A relativistic kinetic energy with a quadratic-plus-quartic potential in three dimensions

(a) A particle in three dimensions has H = √(p² + M²) + V with M = 0 and V = 2r⁴ − 4r² (ħ = c = 1). Enclose its lowest energy E₀ with angular momentum ℓ = 1.
(b) As in (a), with ℓ = 2.
(c) As in (a), with ℓ = 3.

Bounds are rounded outwards (lower ones down, upper ones up), and Kato's constant is rounded down. Gaps and percentages come from the rounded numbers as printed.

(a) Writing ψ = rYf(r), with Y a spherical harmonic, makes f a radial function in 5 dimensions, on which |p| acts as it does there. As e^(−t|p|) preserves positivity, Barta's |p| ≥ (|p|φ)/φ holds for φ > 0. On the Poisson kernel b(b² + r²)^(−3), and on its integral over b, |p| acts as −∂/∂b.

Kato's inequality has the constant π/2 > 25/16 here, so |p| ≥ (25/16)/r. With U = V + (25/16)/r,
  r(U + 3/5) = 2r⁵ − 4r³ + 3r/5 + 25/16 = r(r − 11/10)²(2r² + 22r/5 + 163/50) + (231/125)(r − 11/12)² + 217r/5000 + 29/3000 ≥ 0
so E₀ ≥ −3/5 = −0.6.

φ = (1 + r²)^(−2) gives |p| ≥ 4/(1 + r²). With U = V + 4/(1 + r²),
  (r² + 1)(U + 1/8) = 2r⁶ − 2r⁴ − 31r²/8 + 33/8 = (r² − 5/4)²(2r² + 2) + (r² − 1)² ≥ 0
so E₀ ≥ −1/8 > −0.13.

φ = (9/4 + r²)^(−3) gives |p| ≥ (15/2 − 2r²/3)/(9/4 + r²). With U = V + (15/2 − 2r²/3)/(9/4 + r²),
  (4r² + 9)U = 8r⁶ + 2r⁴ − 116r²/3 + 30 = 8r²(r² − 4/3)² + (70/3)(r² − 17/15)² + 4/135 ≥ 0
so E₀ ≥ 0.

Upper bound. The state f = e^(−a²r²/2) has ⟨H⟩ = 8a/(3√π) + 35/(2a⁴) − 10/a². That is least near a = 1.63, and a = 5/3 gives E₀ ≤ 40/(9√π) + 567/250 − 18/5 < 1.18.

So 0.00 ≤ E₀ ≤ 1.18, a gap of 40% of the height above M + min V (2.96). Numerically (uncertified) E₀ ≈ 0.961. On the same scale the lower bounds −0.60, −0.13 and 0.00 miss it by 53%, 37% and 32%, and the upper by 7.4%.

(b) Writing ψ = r²Yf(r), with Y a spherical harmonic, makes f a radial function in 7 dimensions, on which |p| acts as it does there. On the Poisson kernel b(b² + r²)^(−4), and on its integral over b, |p| acts as −∂/∂b.

Kato's inequality has the constant 8/π > 5/2 here, so |p| ≥ (5/2)/r. With U = V + (5/2)/r,
  r(U − 5/16) = 2r⁵ − 4r³ − 5r/16 + 5/2 = (r − 9/8)²(2r³ + 9r²/2 + 115r/32 + 25/64) + 2(r − 1)² + 37r/2048 + 23/4096 ≥ 0
so E₀ ≥ 5/16 > 0.31.

φ = (1 + r²)^(−3) gives |p| ≥ 6/(1 + r²). With U = V + 6/(1 + r²),
  (r² + 1)(U − 3/4) = 2r⁶ − 2r⁴ − 19r²/4 + 21/4 = 2r²(r² − 5/4)² + 3(r² − 21/16)² + 21/256 ≥ 0
so E₀ ≥ 3/4 = 0.75.

φ = (9/4 + r²)^(−4) gives |p| ≥ (21/2 − 2r²/3)/(9/4 + r²). With U = V + (21/2 − 2r²/3)/(9/4 + r²),
  (4r² + 9)(U − 7/8) = 8r⁶ + 2r⁴ − 253r²/6 + 273/8 = 8r²(r² − 5/4)² + 22(r² − 41/33)² + 131/792 ≥ 0
so E₀ ≥ 7/8 > 0.87.

Upper bound. The state f = e^(−a²r²/2) has ⟨H⟩ = 16a/(5√π) + 63/(2a⁴) − 14/a². That is least near a = 1.81, and a = 7/4 gives E₀ ≤ 28/(5√π) + 1152/343 − 32/7 < 1.95.

So 0.87 ≤ E₀ ≤ 1.95, a gap of 29% of the height above M + min V (3.77). Numerically (uncertified) E₀ ≈ 1.767. On the same scale the lower bounds 0.31, 0.75 and 0.87 miss it by 39%, 27% and 24%, and the upper by 4.9%.

(c) Writing ψ = r³Yf(r), with Y a spherical harmonic, makes f a radial function in 9 dimensions, on which |p| acts as it does there. On the Poisson kernel b(b² + r²)^(−5), and on its integral over b, |p| acts as −∂/∂b.

Kato's inequality has the constant 9π/8 > 7/2 here, so |p| ≥ (7/2)/r. With U = V + (7/2)/r,
  r(U − 7/6) = 2r⁵ − 4r³ − 7r/6 + 7/2 = r(r − 7/6)²(2r² + 14r/3 + 25/6) + (91/27)(r − 211/208)² + 2849/89856 ≥ 0
so E₀ ≥ 7/6 > 1.16.

φ = (1 + r²)^(−4) gives |p| ≥ 8/(1 + r²). With U = V + 8/(1 + r²),
  (r² + 1)(U − 8/5) = 2r⁶ − 2r⁴ − 28r²/5 + 32/5 = 2r²(r² − 3/2)² + 4(r² − 101/80)² + 39/1600 ≥ 0
so E₀ ≥ 8/5 = 1.6.

φ = (9/4 + r²)^(−5) gives |p| ≥ (27/2 − 2r²/3)/(9/4 + r²). With U = V + (27/2 − 2r²/3)/(9/4 + r²),
  (4r² + 9)(U − 26/15) = 8r⁶ + 2r⁴ − 228r²/5 + 192/5 = 8r²(r² − 5/4)² + 22(r² − 581/440)² + 359/8800 ≥ 0
so E₀ ≥ 26/15 > 1.73.

Upper bound. The state f = e^(−a²r²/2) has ⟨H⟩ = 128a/(35√π) + 99/(2a⁴) − 18/a². That is least near a = 1.96, and a = 2 gives E₀ ≤ 256/(35√π) + 99/32 − 9/2 < 2.73.

So 1.73 ≤ E₀ ≤ 2.73, a gap of 22% of the height above M + min V (4.58). Numerically (uncertified) E₀ ≈ 2.580. On the same scale the lower bounds 1.16, 1.60 and 1.73 miss it by 31%, 21% and 19%, and the upper by 3.3%.